Ising model on the lattice of A15 chains, with J₁, J₂, J₃ and J₄′

The infinite lattice of A15 chains has sites (0,2,−1), (2,−1,0), (2,1,0), (0,2,1), (−1,0,2), (1,0,2), repeated with periods (4,0,0), (0,4,0) and (0,0,4), with metric R² = x² + y² + z². Each site has a spin σ = ±1, and H = Σ J σᵢσⱼ, counting each pair once, with couplings labelled by symmetry class.

class | R² | example | pairs per site
1 | 4 | (2,−1,0) to (2,1,0) | 1
2 | 6 | (2,1,0) to (0,2,1) | 4
3 | 14 | (−2,1,0) to (1,0,2) | 8
4′ | 16 | (2,−3,0) to (2,1,0), a site at its midpoint | 1

Bound the ground-state energy per site, E₀, for (J₁, J₂, J₃, J₄′) = (6, −3, 5, 5), (4, 3, 1, 1), (4, 3, 1, 2) and (−8, −5, 2, −2).

With spatial averages C = ⟨σᵢσⱼ⟩, the energy per site is E = J₁C₁ + 4J₂C₂ + 8J₃C₃ + J₄′C₄′. An inequality that holds in every state of a small cluster can be averaged over all the cluster's symmetry images. That makes it a linear constraint on these moments in any configuration, periodic or not. Below, a, b, c, … are the values on a cluster's sites, in order, and brackets give the classes of their pairs. Each step adds a constraint that the last optimum violates, and minimizes E again. The steps were picked from a wider search, with the final certificate known.

For (6, −3, 5, 5), E = 6C₁ − 12C₂ + 40C₃ + 5C₄′. Term by term, E ≥ −63 at the moments (C₁, C₂, C₃, C₄′) = (−1, 1, −1, −1).
On the equilateral triangle a (0,2,−1), b (−2,−1,0), c (1,0,2) [all pairs in class 3], ⟨(a+b+c)²⟩ = 3 + 6C₃ ≥ 1, as the sum is odd, so L₁ = 1 + 3C₃ ≥ 0. It was −2 at the last optimum; now linear programming gives E ≥ −109/3 at (−1, 1, −1/3, −1).
On the triangle a (−2,1,0), b (0,2,1), c (1,0,2) [ab, bc in class 2; ac in 3], (a−b+c)² ≥ 1 gives L₂ = 1 − 2C₂ + C₃ ≥ 0. It was −4/3; now E ≥ −85/3 at (−1, 1/3, −1/3, −1).
On (2,−1,0), (2,1,0), (2,3,0) [ab, bc in 1; ac in 4′], (a+b+c)² ≥ 1 gives L₃ = 1 + 2C₁ + C₄′ ≥ 0. It was −2; now E ≥ −67/3 at (0, 1/3, −1/3, −1).
The certificate is E + 67/3 = (34/3)L₁ + 6L₂ + 3L₃ + 2(1 + C₄′), in which no term is negative. From above, a search of periodic cells suggests σ = −1 only at (1,0,−2), (3,0,−2), (2,−1,0), (2,1,0), (−2,3,0), (0,2,1), (4,2,1), (1,0,2), (3,0,2), (0,−2,3), (0,2,3), (2,1,4), with periods (4,4,4), (4,−4,4), (−4,4,4) (24-site cell). Per cell 12 of 24, 32 of 96, 128 of 192 and 24 of 24 pairs are antiparallel, which matches the optimum, so E₀ = −67/3.
Relative to the ordering energy (a uniformly random configuration’s energy minus this one’s), 67/3, the gap went 182%, 63%, 27%, 0, and dropping one constraint reopens it to 101% (L₁), 36% (L₂) or 27% (L₃). For general couplings the multipliers are (2J₂ + 8J₃)/3 on L₁, −2J₂ on L₂, J₁/2 on L₃ and (2J₄′ − J₁)/2 on (1 + C₄′). Varying J₂ alone, the proof holds for −20 ≤ J₂ ≤ 0.

For (4, 3, 1, 1), E = 4C₁ + 12C₂ + 8C₃ + C₄′. With L₁ to L₃, E ≥ −53/3 at (−1, −1, −1/3, 1).
On (2,1,0), (0,2,1), (1,0,2) [all pairs in class 2], (a+b+c)² ≥ 1 gives L₄ = 1 + 3C₂ ≥ 0. It was −2; now E ≥ −29/3 at (−1, −1/3, −1/3, 1).
On (2,−1,0), (2,1,0), (−1,0,2) [ab in 1; ac, bc in 3], (a+b+c)² ≥ 1 gives L₅ = 1 + C₁ + 2C₃ ≥ 0. It was −2/3; now E ≥ −25/3 at (−1/3, −1/3, −1/3, −1/3).
On a (1,0,−2), b (3,0,−2), c (0,2,−1), d (4,2,−1), e (2,−1,0), f (2,1,0), g (2,3,0), k (0,2,1), l (4,2,1), m (1,0,2), o (3,0,2), add these lines, whose means follow the arrows:
  10(ef + fg) + 5(ab + ck + dl + mo) → 40C₁
  6(ae + af + be + bf + cf + cg + df + dg + em + eo + fk + fl + fm + fo + gk + gl) + 5(ac + bd + km + lo) → 116C₂
  6(ag + bg + ce + de + ek + el + gm + go) + 4(ad + ak + bc + bl + cm + do + ko + lm) → 80C₃
  10eg → 10C₄′
Over 2¹¹ states the least sum is −42, so L₆ = 21 + 20C₁ + 58C₂ + 40C₃ + 5C₄′ ≥ 0. It was −20; now E ≥ −13/3 at (−1, −1/3, 1/3, 1).
The certificate is E + 13/3 = (2/15)L₄ + (1/5)L₆. Take σ = −1 only where x ≡ 0, 1 mod 4 (6-site cell). Per cell 2 of 6, 16 of 24, 32 of 48 and 0 of 6 pairs are antiparallel, and the moments are (1/3, −1/3, −1/3, 1), so E₀ = −13/3.
Relative to the ordering energy, 13/3, the gap went 308%, 123%, 92%, 0, and dropping one constraint reopens it to 6.2% (L₄) or 92% (L₆).

For (4, 3, 1, 2), E = 4C₁ + 12C₂ + 8C₃ + 2C₄′. With L₁ to L₆, E ≥ −16/3 at (0, −1/3, 1/12, −1).
On a (1,0,−2), b (0,2,−1), c (2,−1,0), d (2,1,0), e (2,3,0), f (0,2,1), g (4,2,1), k (−1,0,2), l (1,0,2), m (3,0,2), o (0,2,3), add:
  2(cd + de) + bf + fo + kl + lm → 8C₁
  2(bd + df + dl + dm + ko) + ab + ac + ad + be + cl + cm + dg + ef + eg + fk + fl + gm + lo → 23C₂
  2(dk + do) + ae + af + bc + bk + bl + cf + cg + el + em + fm + gl + mo → 16C₃
  2ce + bo + km → 4C₄′
  bm − ag → 0, in a further class 6, with R² = 22
Over 2¹¹ states the least sum is −9, so L₇ = 9 + 8C₁ + 23C₂ + 16C₃ + 4C₄′ ≥ 0. It was −4/3; now E ≥ −14/3 at (−1/3, −1/3, 1/6, −1/3).
The certificate is E + 14/3 = (1/6)L₄ + (1/2)L₇. Take σ = −1 only at (1,0,−2), (3,0,−2), (1,4,−2), (2,3,0), (2,5,0), (0,−2,1), (0,2,1), (1,0,2), (0,−2,3), (0,2,3), (2,3,4), (2,5,4), with periods (4,0,0), (0,8,0), (0,0,8) (24-site cell). Per cell 12 of 24, 64 of 96, 96 of 192 and 16 of 24 pairs are antiparallel, and the moments are (0, −1/3, 0, −1/3), so E₀ = −14/3.
Relative to the ordering energy, 14/3, the gap went 14%, 0, and dropping one constraint reopens it to 7.1% (L₄) or 14% (L₇). The simpler choice of σ = −1 only where x ≡ 0, 1 mod 4 (6-site cell) has moments (1/3, −1/3, −1/3, 1), so the certificate's nonzero term is L₇ = 8/3, and it lies (1/2)·(8/3) = 4/3 above the lower bound.

For (−8, −5, 2, −2), E = −8C₁ − 20C₂ + 16C₃ − 2C₄′. With L₁ to L₇, E ≥ −22 at (1, 1/3, −1/3, 1).
On (2,−1,0), (2,1,0), (0,2,1) [ab in 1; bc in 2; ac in 3], (a−b+c)² ≥ 1 gives L₈ = 1 − C₁ − C₂ + C₃ ≥ 0. It was −2/3; now E ≥ −50/3 at (1/3, 1/3, −1/3, 1).
On (2,−1,0), (2,3,0), (0,2,1) [bc in 2; ac in 3; ab in 4′], (a−b+c)² ≥ 1 gives L₉ = 1 − C₂ + C₃ − C₄′ ≥ 0. It was −2/3; now E ≥ −46/3 at (1/3, 1/3, −1/3, 1/3).
On a (−1,0,−2), b (1,0,−2), c (0,2,−1), d (−2,−1,0), e (2,−1,0), f (−2,3,0), g (2,3,0), k (0,2,1), l (−1,0,2), m (1,0,2), add:
  −2(ab + lm) → −4C₁
  −(ac + bc + kl + km) − 2(cf + cg + fk + gk) − 3(ad + be + dl + em) → −24C₂
  2(ae + af + bd + bg + dm + el + fl + gm) + cd + ce + dk + ek → 20C₃
  −4(df + eg) → −8C₄′
  4fg − 4de → 0, in a further class 4, with R² = 16
Over 2¹⁰ states the least sum is −16, so L₁₀ = 4 − C₁ − 6C₂ + 5C₃ − 2C₄′ ≥ 0. It was −2/3; now E ≥ −44/3 at (1/3, 1/3, −1/3, 0).
On a cluster of 14 sites, optimized weights (not listed), checked on all 2¹⁴ states, give L₁₁ = 21 − 12C₁ − 28C₂ + 26C₃ − 3C₄′ ≥ 0. It was −1; now E ≥ −218/15 at (7/15, 7/15, −1/15, 1/5).
The certificate is E + 218/15 = (44/15)L₂ + (28/5)L₈ + (4/5)L₁₀ + (2/15)L₁₁. Take σ = −1 only at (0,−2,−5), (2,−1,−4), (0,−2,−3), (−1,0,−2), (1,0,−2), (3,0,−2), (5,0,−2), (−1,4,−2), (1,4,−2), (3,4,−2), (0,−2,−1), (4,−2,−1), (0,2,−1), (4,2,−1), (−2,−1,0), (2,−1,0), (−2,1,0), (2,1,0), (−2,3,0), (2,3,0), (−2,5,0), (2,5,0), (0,−2,1), (0,2,1), (−1,0,2), (1,0,2), (−1,4,2), (1,4,2), (0,−2,3), (0,2,3), (0,2,7), (−2,1,8), (2,1,8), (2,3,8), (0,2,9), (1,0,10), with periods (8,0,0), (0,8,0), (4,4,12) (72-site cell). Per cell 16 of 72, 64 of 288, 256 of 576 and 28 of 72 pairs are antiparallel, and the moments are (5/9, 5/9, 1/9, 2/9), so −218/15 ≤ E₀ ≤ −128/9. The gap, (4/5)·(2/9) + (2/15)·1 = 14/45, comes from L₁₀ = 2/9 and L₁₁ = 1. The search did not close it.
Relative to the ordering energy, 128/9, the gap went 55%, 17%, 7.8%, 3.1%, 2.2%, and dropping one constraint widens it to 13% (L₂), 11% (L₈), 4.7% (L₁₀) or 3.1% (L₁₁). The simpler choice of σ = +1 everywhere has moments (1, 1, 1, 1), so the certificate's nonzero term is L₁₁ = 4, and it lies (2/15)·4 = 8/15 above the lower bound.

The searches whose results were kept took 4 s.